Lowest level of a polyomino of 16 squares with repulsive and attractive walls

· · · A · ·
· B C D E F
· G H I J K
L M N O P ·

In the union of these 16 unit squares, a particle has the energy ∫|∇ψ|² + ∮αψ², so that ∂ψ/∂n + αψ = 0 on the boundary. Here α = −2 along the left of BG; and α = 3 on every other wall. Bound the lowest eigenvalue λ, in the continuum, and decide its sign. Where is the coarse lower bound's slack?

Bounds are rounded outwards (lower ones down, upper ones up). Gaps come from the printed numbers.

A constant ψ gives λ ≤ (3×18 − 2×2)/16 = 25/8. Along a straight run of squares, the energy per unit probability is at least the lowest level of an interval with the same length and end coefficients.

direction | runs | length | α at the ends | level ≥
along x | A | 1 | 3, 3 | 3.906
along x | BCDEF, GHIJK | 5 | −2, 3 | −4.000
along x | LMNOP | 5 | 3, 3 | 0.308
along y | ADIO | 4 | 3, 3 | 0.455
along y | BGM, CHN, EJP | 3 | 3, 3 | 0.741
along y | FK | 2 | 3, 3 | 1.421
along y | L | 1 | 3, 3 | 3.906

No square's two runs are cheaper than D's, so slicing gives λ ≥ −3.545.

From above, try a piecewise bilinear ψ with these corner values:

 ·  ·  ·  0  0  ·  ·
 ·  7  1  0  0  0  0
 · 18  2  0  0  0  0
−1  3  2  0  0  0  0
 0  0  0  0  0  0  ·

Summed over A to P, ∫|∇ψ|² = (0 + 1042 + 16 + 0 + 0 + 0 + 996 + 24 + 0 + 0 + 0 + 46 + 40 + 16 + 0 + 0)/6 = 1090/3 and ∫ψ² = (0 + 2260 + 28 + 0 + 0 + 0 + 1848 + 48 + 0 + 0 + 0 + 28 + 76 + 16 + 0 + 0)/36 = 1076/9. The integral of ψ² is 886/3 where α = −2 and 22 where α = 3. So λ ≤ −363/269 ≤ −1.349.

Hersch's method gives each shared edge its own number p, and adds p∫ψ² over that edge to the energy on one side and −p∫ψ² on the other, which changes nothing in total. Each square then separates into intervals with these Robin coefficients at their ends (α at walls), and λ is at least the lowest square's level. The table gives each interval's two coefficients and its ground state, with rounded constants and coordinates measured within the square, and adds up the exact levels, each rounded down.

square | x ends: ground state | y ends: ground state | level ≥
A | (3, 3): sin(1.98x + 0.58) | (−2.56, 3): sinh(2.56(1−y) + 1.3) | 3.906 − 6.542 = −2.636
B | (−2, 2.01): sinh(2.00(1−x) + 3.0) | (−0.05, 3): sin(1.16(1−y) + 0.37) | −4.000 + 1.343 = −2.657
C | (−2.01, 1.86): cosh(2.01(1−x) + 1.6) | (−0.01, 3): sin(1.19(1−y) + 0.38) | −4.052 + 1.406 = −2.646
D | (−1.86, 1.88): sinh(1.86(1−x) + 2.6) | (−0.32, 2.56): sin(0.891(1−y) + 0.33) | −3.458 + 0.793 = −2.665
E | (−1.88, 1.85): cosh(1.88(1−x) + 2.4) | (−0.31, 3): sin(0.949(1−y) + 0.31) | −3.538 + 0.900 = −2.638
F | (−1.85, 3): sinh(1.83(1−x) + 0.71) | (−0.42, 3): sin(0.833(1−y) + 0.27) | −3.338 + 0.693 = −2.645
G | (−2, 1.74): cosh(2.01(1−x) + 1.3) | (2.41, 0.05): sin(1.16y + 0.45) | −4.021 + 1.354 = −2.667
H | (−1.74, 1.85): sinh(1.74(1−x) + 1.7) | (0.41, 0.01): cos(0.609y − 0.59) | −3.016 + 0.370 = −2.646
I | (−1.85, 1.84): cosh(1.85(1−x) + 2.9) | (0.51, 0.32): cos(0.877y − 0.53) | −3.424 + 0.768 = −2.656
J | (−1.84, 2.17): sinh(1.83(1−x) + 1.2) | (0.45, 0.31): cos(0.843y − 0.49) | −3.357 + 0.710 = −2.647
K | (−2.17, 3): sinh(2.16(1−x) + 0.91) | (3, 0.42): sin(1.42y + 0.44) | −4.669 + 2.009 = −2.660
L | (3, −2.56): sinh(2.56x + 1.3) | (3, 3): sin(1.98y + 0.58) | −6.542 + 3.906 = −2.636
M | (2.56, 1.83): cos(1.77x − 0.97) | (3, −2.41): sinh(2.41y + 1.1) | 3.128 − 5.788 = −2.660
N | (−1.83, 1.78): cosh(1.83(1−x) + 2.1) | (3, −0.41): sin(0.844y + 0.27) | −3.354 + 0.713 = −2.641
O | (−1.78, 1.84): sinh(1.78(1−x) + 2.0) | (3, −0.51): sin(0.718y + 0.24) | −3.163 + 0.516 = −2.647
P | (−1.84, 3): sinh(1.82(1−x) + 0.70) | (3, −0.45): sin(0.797y + 0.26) | −3.299 + 0.635 = −2.664

Hence λ ≥ −2.667, set by G. Subdividing tightens this. Each row below uses the optimal p on its grid for the lower bound, and Rayleigh–Ritz with piecewise biquadratic functions for the upper one. The best trial state's kinetic energy is 4.79. Graded parts grow as 1:3:5:… from both ends.

parts per side | numbers p | functions | lower | upper | gap/kinetic energy | time
1 | 22 | 85 | −2.661 | −2.410 | 5.2% | 10 ms
2 equal | 108 | 297 | −2.607 | −2.505 | 2.1% | 20 ms
4 graded | 472 | 1105 | −2.558 | −2.530 | 0.58% | 60 ms
8 graded | 1968 | 4257 | −2.5427 | −2.5356 | 0.15% | 0.2 s
16 graded | 8032 | 16705 | −2.5383 | −2.5364 | 0.040% | 1.1 s

The attraction pulls λ below zero, which the bilinear trial state is the first to prove.

With undivided squares, the best p makes all 16 levels equal, and their Lagrange multipliers act as probabilities. On the best trial state the 16 inequalities have a total slack of −2.5364 − (−2.661) ≈ 0.12. The shares, uncertified, are:

square | multiplier | trial probability | slack
B | 45.0% | 49.1% | 1.1%
G | 49.5% | 46.6% | 47.8%
M | 2.8% | 1.7% | 26.4%
H | 1.1% | 1.1% | 1.2%
C | 0.8% | 0.9% | <0.1%
L | 0.2% | 0.3% | 22.6%
N | 0.5% | 0.2% | 0.8%
the other nine together | 0.1% | 0.1% | 0.1%